A particle on a ring of seven sites with one lead

A particle hops with amplitude −1 along the bonds 1–2, 1–7, 2–3, 3–4, 4–5, 5–6, 6–7, and along semi-infinite chains: one at site 4. The graph's sites have energies ε, and the chains' sites 0. Is the bottom of the spectrum, E₀, a bound state below the band edge −2?
  (a) ε = (3, 1, 2, 3, 3, 1, 2)
  (b) ε = (1, 3, 1, 2, 0, 2, 0)
  (c) ε = (0, 0, 1, 0, 0, 0, 0)
  (d) ε = (0, 0, 0, 0, 0, 0, 0)

Bounds are rounded outwards (lower ones down, upper ones up). Percentages come from the rounded numbers as printed.

(a) No hopping is positive, so for any positive ψ, H minus the ratios Hψ/ψ is a sum of squares. The least ratio is therefore a lower bound, even if ψ is not normalizable. Let ψ change by a factor x with each step out along a chain, where the ratio is then −x − 1/x. With x = 1 and ψ = (2, 3, 2, 2, 2, 3, 2), Hψ on the graph is
  6 − 3 − 2 = 1, 3 − 2 − 2 = −1, 4 − 3 − 2 = −1, 6 − 2 − 2 − 2 = 0, 6 − 2 − 3 = 1, 3 − 2 − 2 = −1, 4 − 2 − 3 = −1
The least ratio is −1/2 there and −2 outside, so E₀ ≥ −2. So nothing binds below the band. Long waves on a chain approach −2, so E₀ = −2.

(b) With x = 1 and ψ = (2, 1, 2, 2, 3, 2, 3), Hψ is
  2 − 1 − 3 = −2, 3 − 2 − 2 = −1, 2 − 1 − 2 = −1, 4 − 2 − 3 − 2 = −3, −2 − 2 = −4, 4 − 3 − 3 = −2, −2 − 2 = −4
The least ratio is −3/2 there and −2 outside, so E₀ ≥ −2. So nothing binds below the band. Long waves on a chain approach −2, so E₀ = −2.

(c) With x = 3/4 and ψ = (15, 14, 14, 29, 24, 20, 17), Hψ is
  −14 − 17 = −31, −15 − 14 = −29, 14 − 14 − 29 = −29, −14 − 24 − 87/4 = −239/4, −29 − 20 = −49, −24 − 17 = −41, −15 − 20 = −35
The least ratio is −29/14 there and −25/12 outside, so E₀ ≥ −25/12 ≥ −2.0834.

For an upper bound, take x = 3/4 and ψ = (3, 3, 3, 6, 5, 4, 3). A chain at site i has the amplitudes ψᵢx, ψᵢx², …, which add ψᵢ²x²/(1 − x²) to the squared norm and −2ψᵢ²x/(1 − x²) to the energy. Over the chains Σψᵢ² = 36, so ⟨H⟩ = [−2(9 + 9 + 9 + 18 + 30 + 20 + 12) + 9 − 36·(24/7)]/[113 + 36·(9/7)] = −2299/1115 ≤ −2.0618. As that is below −2, the particle binds.

Hence −2.0834 ≤ E₀ ≤ −2.0618, a gap of 35% of the trial state's binding energy (2.0618 − 2 = 0.0618). Numerically (uncertified) E₀ ≈ −2.0649, so the lower bound has 86% of the slack.

(d) With x = 7/10 and ψ = (13, 15, 19, 26, 19, 15, 13), Hψ is
  −15 − 13 = −28, −13 − 19 = −32, −15 − 26 = −41, −19 − 19 − 91/5 = −281/5, −26 − 15 = −41, −19 − 13 = −32, −13 − 15 = −28
The least ratio is −281/130 there and −149/70 outside, so E₀ ≥ −281/130 ≥ −2.1616.

For an upper bound, take x = 2/3 and ψ = (4, 5, 6, 8, 6, 5, 4). Over the chains Σψᵢ² = 64, so ⟨H⟩ = [−2(20 + 16 + 30 + 48 + 48 + 30 + 20) − 64·(12/5)]/[218 + 64·(4/5)] = −1444/673 ≤ −2.1456. As that is below −2, the particle binds.

Hence −2.1616 ≤ E₀ ≤ −2.1456, a gap of 11% of the trial state's binding energy (2.1456 − 2 = 0.1456). Numerically E₀ ≈ −2.1479, so the lower bound has 86% of the slack.